Lower bounds from spin-reflection positivity for a C₁₂H₁₀ hydrocarbon with one square and one hexagon in the extended Hubbard model

The molecule is C₁₂H₁₀, with the SMILES C=CC1=Cc2c(C=C)cccc21. Its 12 carbons, numbered in that order, have one π orbital each, and the 13 bonds are 1–2–…–8, 9–10–11–12, 3–12, 5–12 and 6–9. The Hamiltonian is H = −t Σ hᵢⱼ + U Σ nᵢ↑nᵢ↓ + V Σ (nᵢ − 1)(nⱼ − 1), where hᵢⱼ = Σσ (c†ᵢσ cⱼσ + h.c.) hops along a bond. Here t = 1, U = 3 and V = 1 on the bonds, so energies are in units of t.

E(M) is the lowest energy of this finite lattice model with 12 π electrons and Sᶻ = M, that is, with total spin at least M. We certify these energies and the spin gap.

Bounds are rounded outwards (lower ones down, upper ones up), unless marked ≈. Differences and percentages come from the printed numbers, and errors marked < are rounded up.

Atoms 1, 3, 5, 7, 9 and 11 form one sublattice, against six in the other, and we start from half the difference, M = 0. Exchange particles and holes for the down spins, with a sign on one sublattice. A state becomes a 924×924 matrix W, indexed by the occupations a of six up electrons and b of six down holes. H acts as L(W) = TW + WT + D∘W, where T is the spinless hopping, ∘ multiplies entries, and D(a, b) = ½Σᵢⱼ Vᵢⱼ(aᵢ − bᵢ)(aⱼ − bⱼ) with Vᵢᵢ = 3. Moving one electron from atom 1 to 2 costs D = 3 − 1 = 2. The matrix V has no eigenvalue below 0.52, so the cross term −a·Vb is minus a Gram matrix.

Replacing a Hermitian W by |W| can't raise that term and changes no other, so some lowest state has W₀ ⪰ 0 (Lieb). If W ≻ 0 and L(W) ⪰ eW, then E(0) tr(W₀W) = tr(W₀L(W)) ≥ e tr(W₀W). This matrix form of Barta's bound needs only 924×924 factorizations for 853,776 amplitudes. The Hückel levels are ±2.476, ±1.777, ±1.381, ±1.107, ±0.733 and ±0.203. W = 1 has L(W) = 2T, so the lowest six give e ≈ 2×(−7.677) = −15.354. The best determinant found gives −9.20297 and a converged Lanczos vector −10.16404. Errors below are measured from the latter, as shares of the correlation energy between the two, 0.96107.

The matrix exp(−βT) is a projected spin-density-wave state, and multiplying its entries by exp(−gD), a Jastrow factor, keeps it positive. With tr W² = 1 and δ = 10⁻⁷ added to the diagonal, the largest e and the Rayleigh quotient bracket E(0) (a dash is below −100):

β | g = 0 | g = 0.05 | g = 0.1 | g = 0.2 | g = 0.3
0.3 | [−12.3, −6.4] | [−12.5, −6.0] | [−12.7, −5.6] | [−13.1, −4.8] | [−13.4, −4.1]
0.5 | [−11.8, −8.3] | [−11.5, −8.0] | [−11.7, −7.7] | [−12.1, −6.9] | [−12.6, −6.0]
0.7 | [−23, −9.1] | [−12.2, −9.0] | [−11.08, −8.8] | [−11.6, −8.2] | [−12.1, −7.4]
1.5 | [–, −9.27] | [−46, −9.66] | [−22, −9.88] | [−11.3, −9.90] | [−11.9, −9.49]
3 | [–, −8.9] | [−66, −9.50] | [−35, −9.83] | [−18.3, −10.070] | [−14.8, −9.86]
10 | [–, −8.8] | [–, −9.39] | [−81, −9.73] | [−59, −10.00] | [−51, −9.84]

The best lower bound here, at β = 0.7 and g = 0.1, errs by 95%, and the best upper bound, at β = 3 and g = 0.2, by 9.8%. The latter state's own lower bound is worse than that of W = 1. Lanczos vectors grown from W = 1 needn't be positive, so δ is tuned for their lower bounds.

steps | least eigenvalue of W | δ | E(0) ≥ | error | E(0) ≤ | error
4 | −0.03 | 0.1 | −12.68 | 262% | −8.052 | 220%
8 | −0.01 | 0.1 | −11.06 | 93% | −9.858 | 32%
12 | −0.01 | 0.1 | −12.06 | 197% | −10.124 | 4.2%
16 | −8×10⁻⁴ | 0.01 | −12.04 | 195% | −10.1597 | 0.45%
24 | −7×10⁻⁵ | 0.001 | −10.75 | 61% | −10.16401 | 0.0031%
32 | −2×10⁻⁶ | 3×10⁻⁵ | −10.178 | 1.5% | −10.16404 | <0.002%

After 86 Lanczos steps, W's eigenvalues begin 0.861, 0.288, 0.192, 0.167 and 0.146. With δ = 10⁻⁹ it proves −10.16405 ≤ E(0) ≤ −10.16404, in 12 s. Other sectors go the same way.

M | size of W | free electrons | E(M) ≥ | E(M) ≤ | E(M) − E(M − 1)
0 | 924 | −15.354 | −10.1641 | −10.1640 | –
1 | 792 | −14.948 | −9.8250 | −9.8249 | [0.3390, 0.3392]
2 | 495 | −13.482 | −8.7847 | −8.7846 | [1.0402, 1.0404]
3 | 220 | −11.268 | −7.3069 | −7.3068 | [1.4777, 1.4779]
4 | 66 | −8.506 | −5.4781 | −5.4780 | [1.8287, 1.8289]
5 | 12 | −4.952 | −3.1520 | −3.1519 | [2.3260, 2.3262]
6 | 1 | 0.000 | 0.0000 | 0.0000 | [3.1519, 3.1520]

So the ground state is a singlet, and the lowest state of higher spin is 0.3390 to 0.3392 above it, against 0.406 for free electrons.